Two qubits with Heisenberg exchange, and two modes with anisotropic and longitudinal coupling

With Pauli matrices X, Y, Z and untruncated oscillators a and b, in units of a's quantum,
H = Z₁ + 2Z₂ + X₁X₂ + Y₁Y₂ + Z₁Z₂ + a†a + 2b†b + [(0.3X₂ − 0.15iY₂)a† + h.c.] + 0.6(Z₁ − Z₂)(b + b†).
Bound the ground energy E from below, by sums of squares and by constraints on the ground state's moments.

Bounds are rounded outwards (lower ones down, upper ones up). Gaps and percentages come from the printed numbers, unless stated otherwise.

H is real and commutes with Z₁Z₂(−1)^(a†a). A Ritz state with up to 8 quanta gives E ≤ −3.61818578, which is S ≈ 0.382 below the uncoupled level at −3.236. Dropping the squares A†A with A = 0.3X₂ − 0.15iY₂ + a and 2A†A with A = 0.3(Z₁ − Z₂) + b leaves −0.4725 + Z₁ + 1.91Z₂ + X₁X₂ + Y₁Y₂ + 1.36Z₁Z₂, so E ≥ −4.0298, a gap of 1.1 S.

Any other squares A†A may be dropped too, if what remains acts on the qubits alone. Letting A combine a, a†, b, b† and qubit operators of the same symmetry gives −3.6386, closing 95% of that gap. Further terms in A, the best pair first, with the runners-up in brackets:
Y₁Y₂b and Y₁Y₂b†: −3.6270, 98% closed (in their place, the pair with X₁X₂b would reach about −3.6272 and that with Z₂b −3.6276).
Z₂b and Z₂b†: −3.6210, 99% closed (in their place, the pair with iY₁X₂b would reach about −3.6210 and that with Z₁b −3.6222).
Z₂a and Z₂a†: −3.61888, 99.8% closed (in their place, the pair with Z₁a would reach about −3.61945 and that with Y₁Y₂a −3.62023).

Pruned and rounded, such a certificate is H = R + Σ Qᵢⱼvᵢ†vⱼ, with Q positive semidefinite and given by its lower triangle:
v = (X₂, iY₂, iZ₁Y₂, a, a†),
Q = [0.43; −0.04, 0.024; −0.385, 0.013, 0.373; 0.237, −0.151, −0.063, 0.988; 0.063, −0.001, −0.063, 0, 0.012].
v = (Z₁, Z₂, iX₁Y₂, iY₁X₂, Y₁Y₂, b, b†),
Q = [0.299; −0.298, 0.299; −0.135, 0.135, 0.075; 0.365, −0.365, −0.201, 0.548; 0.178, −0.178, −0.127, 0.346, 0.272; 0.464, −0.464, −0.084, 0.229, −0.161, 1.898; 0.136, −0.136, −0.084, 0.229, 0.161, 0, 0.102].
Expanding reproduces H's terms with oscillators, here up to adjoints:
X₂a: 0.237 + 0.063 = 0.3
iY₂a: 0.151 − 0.001 = 0.15
Z₁b: 0.464 + 0.136 = 0.6
Z₂b: −0.464 − 0.136 = −0.6
a†a: 0.988 + 0.012 = 1
b†b: 1.898 + 0.102 = 2
iZ₁Y₂a: 0.063 − 0.063 = 0
iX₁Y₂b: 0.084 − 0.084 = 0
iY₁X₂b: −0.229 + 0.229 = 0
Y₁Y₂b: −0.161 + 0.161 = 0
What remains is R = −2.434 + 1.228(Z₁ + Z₂) + 1.228Z₁Z₂, whose lowest eigenvalue gives E ≥ −3.662. This short version closes 89% of the first gap.

Allowing every A that is linear in the oscillators is the same as minimizing ⟨H⟩ over moments of degree 2 with all ⟨A†A⟩ ≥ 0, and gives −3.61864. An eigenstate also has ⟨[H, O]⟩ = 0, which that optimum violates. Of the most violated cases, these four gain most, with shares from unrounded bounds:
[H, Z₁b²] = −1.2b + 1.2Z₁Z₂b − 4Z₁b² + 2i(X₁Y₂b² − Y₁X₂b²) has the mean 0.013. Imposed alone, it closes 2.2% of what is left.
[H, Y₁Y₂b] = −0.6i(X₁Y₂ − Y₁X₂) − 2iX₁Y₂b − 4iY₁X₂b − 2Y₁Y₂b + 0.6i(Y₁Z₂ab + Y₁Z₂a†b) − 1.2i(X₁Y₂b² + X₁Y₂b†b − Y₁X₂b² − Y₁X₂b†b) has the mean −0.0064. Imposed alone, it closes 1.8% of what is left.
[H, X₁X₂b] = −0.6i(X₁Y₂ − Y₁X₂) − 2X₁X₂b + 4iX₁Y₂b + 2iY₁X₂b + 0.3(X₁Z₂ab − X₁Z₂a†b) − 1.2i(X₁Y₂b² + X₁Y₂b†b − Y₁X₂b² − Y₁X₂b†b) has the mean −0.0059. Imposed alone, it closes 1.6% of what is left.
[H, iY₁X₂b] = 0.6(X₁X₂ + Y₁Y₂) − 2(Z₁b − Z₂b) + 2X₁X₂b − 2iY₁X₂b − 4Y₁Y₂b + 0.3i(Y₁Z₂ab − Y₁Z₂a†b) + 1.2(X₁X₂b² + X₁X₂b†b + Y₁Y₂b² + Y₁Y₂b†b) has the mean −0.0073. Imposed alone, it closes under 1% of what is left.
A ground state has ⟨O†[H, O]⟩ ≥ 0 as well, since O cannot lower its energy. The cases that limit the fourth moments are
O = a²: ⟨0.6X₂a†²a − 0.3iY₂a†²a + 2a†²a²⟩ ≤ 0.
O = ab: ⟨0.6(Z₁a†b†a − Z₂a†b†a) + 0.3X₂a†b†b − 0.15iY₂a†b†b + 3a†b†ab⟩ ≤ 0.
O = b²: ⟨1.2(Z₁b†²b − Z₂b†²b) + 4b†²b²⟩ ≤ 0.

In the table O runs over the products whose commutator fits the degree, and ⟨Oᵢ†[H, Oⱼ]⟩ is a positive matrix.
constraints | moments | lower bound | gap/S | time
degree 2: squares | 65 | −3.61864 | 0.0012 | 10 ms
and [H, O] | 65 | −3.61841 | 5.9e-4 | 10 ms
and O†[H, O] | 65 | −3.61835 | 4.3e-4 | 40 ms
degree 4: squares alone | 291 | −3.61864 | 0.0012 | 0.2 s
and O†[H, O] for O = a², ab, b² | 291 | −3.618197 | 2.9e-5 | 0.1 s
and [H, O] | 291 | −3.6181907 | 1.3e-5 | 0.2 s
and O†[H, O] | 291 | −3.61818579* | 2.6e-8 | 0.5 s
*Proved, but the solver was too inaccurate to tell whether these constraints give more.
Squares of degree 4 alone gain nothing, as their quartic terms cannot cancel. The solver's residuals are bounded with the ground state's ‖aᵏψ‖ ≤ 0.45ᵏ and ‖bᵏψ‖ ≤ 0.6ᵏ, which follow from taking those powers for O. Maximizing ⟨H⟩ under the last row's constraints gives E ≤ −3.6181857 with no trial state.

With ⟨H⟩ held below the Ritz bound, the sixth row encloses these moments of the equal mixture of ground states:
moment | first row's optimum (uncertified) | proved
⟨Z₁⟩ | 0.574 | [0.5748, 0.5749]
⟨Z₂⟩ | −0.586 | [−0.5867, −0.5866]
⟨X₁X₂⟩ | −0.754 | [−0.7539, −0.7538]
⟨Y₁Y₂⟩ | −0.749 | [−0.7493, −0.7492]
⟨Z₁Z₂⟩ | −0.987 | [−0.9873, −0.9872]
⟨X₂a⟩ | −0.050 | [−0.0500, −0.0499]
⟨iY₂a⟩ | −0.022 | [−0.0215, −0.0214]
⟨Z₁b⟩ | −0.335 | [−0.3344, −0.3343]
⟨Z₂b⟩ | 0.335 | [0.3344, 0.3345]